A moment hierarchy for Ni₈Mn₆ as a tetrakis hexahedron

Sites 1, 3, 5, 8, 11, 13 are Mn²⁺ (s = 5/2); sites 2, 4, 6, 7, 9, 10, 12, 14 are Ni²⁺ (s = 1). H = Σ J Sᵢ·Sⱼ over 36 bonds (model values, cm⁻¹):
J = 4 on the path 1–2–…–6, the path 10–11–…–14, 1–4, 1–6, 1–7, 2–13, 3–10, 3–12, 5–9, 5–10, 6–8, 7–8, 7–13, 8–9, 8–14, 9–11, 11–14
J = −4 on 2–4, 2–7, 2–12, 4–6, 4–10, 6–7, 6–9, 7–14, 9–10, 9–14, 10–12, 12–14
It has 3.1×10⁸ states and 48 site symmetries. Enclose its ground-state energy E₀.

Bounds, including those in the coupled state's steps, are rounded outwards (lower ones down, upper ones up). Gaps and percentages come from the printed bounds.

Luttinger–Tisza. As a matrix, J + diag(μ) ⪰ 0 for μ = 7.65 on {1,3,5,8,11,13} and 37.1 on {2,4,6,7,9,10,12,14}. Then H + ½Σ μSᵢ² is a sum of squares, and E₀ ≥ −½Σ μ s(s+1) = −½(6×7.65×8.75 + 8×37.1×2) ≥ −497.62. With s² instead, unentangled states have ⟨H⟩ ≥ −291.84.

Or split H into solvable pieces and their symmetry images, and add up the minima. S(A) sums the spins on the sites A:
  4 S₂·S(1,3,13) ≥ −4×1×(15/2 + 1) = −34 [8 images]
  −4 S₂·S₄ ≥ −4×1×1 = −4 [12 images]
So E₀ ≥ −8×34 − 12×4 = −320. Luttinger–Tisza's optimum would make 4 S₂·S(1,3,13) ≈ −50, below its minimum.

From above, couple spins of sizes a and b to c (a ⊗ b → c), step by step. In a coupled state Sᵢ acts as gᵢS(A) (projection theorem), with g = 1 at first. Joining A to B adds the energy K times the product S(A)·S(B), where K = Σ J gᵢgⱼ over the bonds between them:
  Align S(2,12) to 2: g = 1/2, inner bonds −4×1 = −4.
  Align S(3,5,11) to 15/2: g = 1/3.
  Align S(6,7,9,14) to 4: g = 1/4, inner bonds −4×4×1 = −16.
  S(3,5,11) with S₁₀, 15/2 ⊗ 1 → 13/2: product (48.75 − 63.75 − 2)/2 = −8.5, K = 3×4×(1/3) = 4, energy −34; g scales by (63.75 − 8.5)/48.75 = 17/15 and −2/15.
  S₁ with S(3,5,10,11), 5/2 ⊗ 13/2 → 9: product (90 − 8.75 − 48.75)/2 = 16.25, K = 0, energy 0; g scales by (8.75 + 16.25)/90 = 5/18 and 13/18.
  S(1,3,5,10,11) with S₄, 9 ⊗ 1 → 8: product (72 − 90 − 2)/2 = −10, K = 4×(5/18) + 2×4×(221/810) − 4×(−13/135) = 298/81, energy −2980/81; g scales by (90 − 10)/72 = 10/9 and −1/9.
  S(1,3,4,5,10,11) with S₁₃, 8 ⊗ 5/2 → 21/2: product (120.75 − 72 − 8.75)/2 = 20, K = 0, energy 0; g scales by (72 + 20)/120.75 = 16/21 and 5/21.
  S(1,3,4,5,10,11,13) with S(2,12), 21/2 ⊗ 2 → 17/2: product (80.75 − 120.75 − 6)/2 = −23, K = 4×(400/1701)×(1/2) + 3×4×(3536/15309)×(1/2) − 4×(−16/189)×(1/2) − 4×(−416/5103)×(1/2) + 2×4×(5/21)×(1/2) > 3.14089, energy < −72.240; g scales by (120.75 − 23)/80.75 = 23/19 and −4/19.
  S(1…5,10,11,12,13) with S₈, 17/2 ⊗ 5/2 → 11: product (132 − 80.75 − 8.75)/2 = 21.25, K = 0, energy 0; g scales by (80.75 + 21.25)/132 = 17/22 and 5/22.
  S(1…5,8,10,11,12,13) with S(6,7,9,14), 11 ⊗ 4 → 7: product (56 − 132 − 20)/2 = −48, K > 2.97680, energy < −142.886.
So E₀ ≤ −4 − 16 − 34 − 2980/81 − 72.240 − 142.886 < −305.91, with S = 7.

Matrix-product states of spin 7 keeping 10, 30, 100 and 300 multiplets (11 s) certify E₀ ≤ −312.50, −313.72, −313.833 and −313.834. From below, minimize ⟨H⟩ over moments that obey ⟨O†O⟩ ≥ 0 for O in a growing span of operators, and two commutator conditions that any ground state meets. Quadratics are Sᵢ·Sⱼ, Sᵢ×Sⱼ and the symmetric traceless tensors SᵢᵃSⱼᵇ (also with i = j). Gaps are relative to the best trial energy, −313.834:
  the identity and the 14 spins, which is Luttinger–Tisza with the best μ (7 moments, <0.1 s): E₀ ≥ −497.60, gap 59%
  + quadratics on the 36 bonds (76 moments, 0.1 s): E₀ ≥ −318.97, gap 1.6%
  + quadratics on 84 pairs within distance 2 (145 moments, 0.3 s): E₀ ≥ −314.29, gap 0.15%
  + quadratics on all 91 pairs (145 moments, 0.3 s): E₀ ≥ −314.15, gap 0.10%
  + ⟨[H, Sᵢ·Sⱼ×Sₖ]⟩ = 0 (145 moments, 0.2 s): no gain at this precision
  + ⟨[O†, [H, O]]⟩ ≥ 0 (145 moments, 0.9 s): E₀ ≥ −314.11, gap 0.088%
  + Sᵢ(Sⱼ·Sₖ) and Sᵢ·Sⱼ×Sₖ on connected sites (1382 moments, 7 s): E₀ ≥ −313.847, gap 0.0041%
So −22.4177 ≤ E₀/14 ≤ −22.4167. Entanglement gains at least −291.84 + 313.834 = 21.994 cm⁻¹, and the enclosure's width, 0.013, is 0.059% of that.

The quadratics gain 183.45 in reaching −314.15. That bound falls to −326.19 (7% of the gain lost) without Sᵢ·Sⱼ, falls to −400.05 (47% of the gain lost) without Sᵢ×Sⱼ and barely changes without the tensors.

Uncertified mean ⟨Sᵢ·Sⱼ⟩ in the last relaxation (trial state in brackets):
  distance 1: −2.79 (−2.79) on 24 pairs like 1–2, 0.97 (0.97) on 12 pairs like 2–4
  distance 2: 6.09 (6.09) on 12 pairs like 1–3, −2.36 (−2.36) on 24 pairs like 1–9, 0.94 (0.94) on 12 pairs like 2–6
  distance 3: 5.92 (5.93) on 3 pairs like 1–11, 0.90 (0.90) on 4 pairs like 2–9
The pieces' gap of 2.0% arises as the trial state's unrounded correlations give 4 S₂·S(1,3,13) ≈ −33.42 against −34 and −4 S₂·S₄ ≈ −3.87 against −4.

With ⟨H⟩ at most the trial energy, quadratics and commutators certify that in any ground state ⟨Sᵢ·Sⱼ⟩, averaged over the 12 pairs like 2–4, is in [0.96, 0.98], out of [−2, 1]. Likewise 55.7 ≤ S(S+1) ≤ 56.5, so the total spin is 7. As no loop is frustrated, Lieb–Mattis agrees.